Is there a gap in a qutrit chain with the moves 120 ↔ 210 and 122 ↔ 212?

Each site of an infinite chain has the states |0⟩, |1⟩, |2⟩, and H = Σhᵢ, where hᵢ acts on 3 consecutive sites as P₁ + P₂ + P₃, with orthogonal projectors on
P₁: 2|120⟩ − |210⟩
P₂: |122⟩ − 2|212⟩
P₃: the span of |021⟩, |211⟩
Bound Δ, the infimum of the positive spectrum over all finite defects and domain walls between zero-energy states.

All bounds are rounded outwards (lower ones down, upper ones up). The percentage width comes from the printed bounds.

The moves conserve the counts N(1) and N(2). Up to period 3, the repeating patterns on which no term acts are 0, 1, 2, 01, 02, 001, 002, 011 and 022.

Upper bounds. H maps a finite defect in such patterns only to other shapes and positions of it, and any positive level among these is at least Δ. A search of hundreds of defects for low levels gave these examples:
- …000 122 000…, …000 212 000… and …000 221 000… form a closed class, which stays in place. On it 5H = [[1,−2,0], [−2,13,−2], [0,−2,1]]. Here the lowest level is (7 − 2√11)/5 ≤ 0.07336.
- …111 22 000…, …111 212 000…, …111 221 000…, …111 2121 000… and …111 2112 000… form a closed class, which stays in place. On it 5H = [[1,−2,0,0,0], [−2,8,−2,0,0], [0,−2,2,−2,0], [0,0,−2,5,−2], [0,0,0,−2,9]]. Here the lowest level is at most 0.009422, a root of 625x⁴ − 2500x³ + 2725x² − 450x + 4.
- …111 2222 000… belongs to a closed class of 42 shapes, which stays in place. Here the lowest level is at most 0.004209.
- …011011 1 222… reaches more than 1000 shapes. Keeping 3, 10, 40, 200, 1000 of them, always adding the narrowest neighbour (widths up to 3, 5, 8, 12, 20), and minimizing ⟨H²⟩/⟨H⟩, which ignores zero modes, gives Δ ≤ 0.365, 0.0841, 0.00697, 0.00414, 0.00413.

On 4 sites, h₁+h₂ splits the strings on which it acts into connected classes:
0021 (and 7 more with this spectrum): 1
0120 0210: [[4,−2], [−2,6]]/5, characteristic polynomial 5x² − 10x + 4, eigenvalues (5 − √5)/5, (5 + √5)/5
0122 0212: [[1,−2], [−2,9]]/5, characteristic polynomial 5x² − 10x + 1, eigenvalues (5 − 2√5)/5, (5 + 2√5)/5
0211: 2
1120 1210 (and 5 more with this spectrum): [[4,−2], [−2,1]]/5, eigenvalues 0, 1
1220 2120 2210: [[1,−2,0], [−2,8,−2], [0,−2,1]]/5, eigenvalues 0, 1/5, 9/5
1222 2122 2212: [[1,−2,0], [−2,5,−2], [0,−2,4]]/5, eigenvalues 0, 3/5, 7/5

On 5 sites, h₁+h₂+h₃ has these lowest classes:
00122 00212 (and 3 more with this spectrum): [[1,−2], [−2,9]]/5, characteristic polynomial 5x² − 10x + 1, eigenvalues (5 − 2√5)/5, (5 + 2√5)/5
01220 02120 02210: [[1,−2,0], [−2,13,−2], [0,−2,1]]/5, characteristic polynomial (5x − 1)(5x² − 14x + 1), eigenvalues (7 − 2√11)/5, 1/5, (7 + 2√11)/5
01222 02122 02212: [[1,−2,0], [−2,10,−2], [0,−2,4]]/5, characteristic polynomial 25x³ − 75x² + 46x − 4, eigenvalues 0.104, 0.701, 2.19
11220 12120 12210 21120 21210: [[1,−2,0,0,0], [−2,8,−2,0,0], [0,−2,2,0,−2], [0,0,0,9,−2], [0,0,−2,−2,5]]/5, characteristic polynomial (x − 1)(625x⁴ − 2500x³ + 2725x² − 450x + 4), eigenvalues 0.00942, 0.188, 1, 1.81, …
11222 12122 12212 21122 21212: [[1,−2,0,0,0], [−2,5,−2,0,0], [0,−2,5,0,−2], [0,0,0,6,−2], [0,0,−2,−2,8]]/5, characteristic polynomial (x − 1)(625x⁴ − 2500x³ + 3025x² − 1050x + 4), eigenvalues 0.00385, 0.591, 1, 1.41, …
12220 21220 22120 22210: [[1,−2,0,0], [−2,5,−2,0], [0,−2,8,−2], [0,0,−2,1]]/5, characteristic polynomial x(x − 1)(5x² − 10x + 1), eigenvalues 0, (5 − 2√5)/5, 1, (5 + 2√5)/5

Lower bounds. Let εₘ be the least nonzero level of m consecutive terms with open ends. Terms more than 2 apart commute, so their products are ≥ 0, and ‖h‖ ≤ 1. Squaring the block and adding its translates, as Knabe did, then gives Δ ≥ (mεₘ − 2²)/(m − 2), which no length below makes positive. More flexibly, a semidefinite program makes Σᵢⱼhᵢhⱼ/(m − |i − j|) − γΣhᵢ/m + Y⊗1 − 1⊗Y ≥ 0 on the block, where Y acts on the excited states of m − 1 terms, within each class of strings that they connect. Over all translates Y cancels and only distant products are missing, so H² ≥ γH and Δ ≥ γ.
m | largest matrix | εₘ ≥ | in the class of | unknowns in Y | γ | seconds
3 | 5 | 0.00385 | 11222 | 27 | fails (≈ −0.91) | 0.06
4 | 9 | 0.00385 | 111222 | 148 | fails (≈ −0.79) | 0.2
5 | 14 | 0.00385 | 0111222 | 665 | fails (≈ −0.011) | 0.8
6 | 28 | 0.00385 | 00111222 | 2761 | 0.00256 | 21

What mattered at m = 6. Each version of that inequality is limited by a worst block state (uncertified), whose products at distance 0, 1, … add up to about the best γ, in units of its energy. With Y = 0 it has ≈0, ≈0, 14, 35, 15, 36% of its energy on successive terms (averaged over degenerate states), whereas Y forces equal shares.
version | % of its energy in the leading parts of h | products by distance | γ
Y = 0 | P₂: 91, P₃: 9 | 1.000, −0.026, −1.461, ≈0, ≈0, ≈0 | none
no products beyond distance 2 | P₂: 73, P₃: 27, the rest: <1 | 1.000, −0.699, −0.537 | none
full | P₂: 91, P₃: 9, the rest: <1 | 1.0000, −0.1344, −0.9035, 0.0359, 0.0043, 0.0003 | 0.00256

So 0.00256 ≤ Δ ≤ 0.00413, a width of 38% of the upper bound.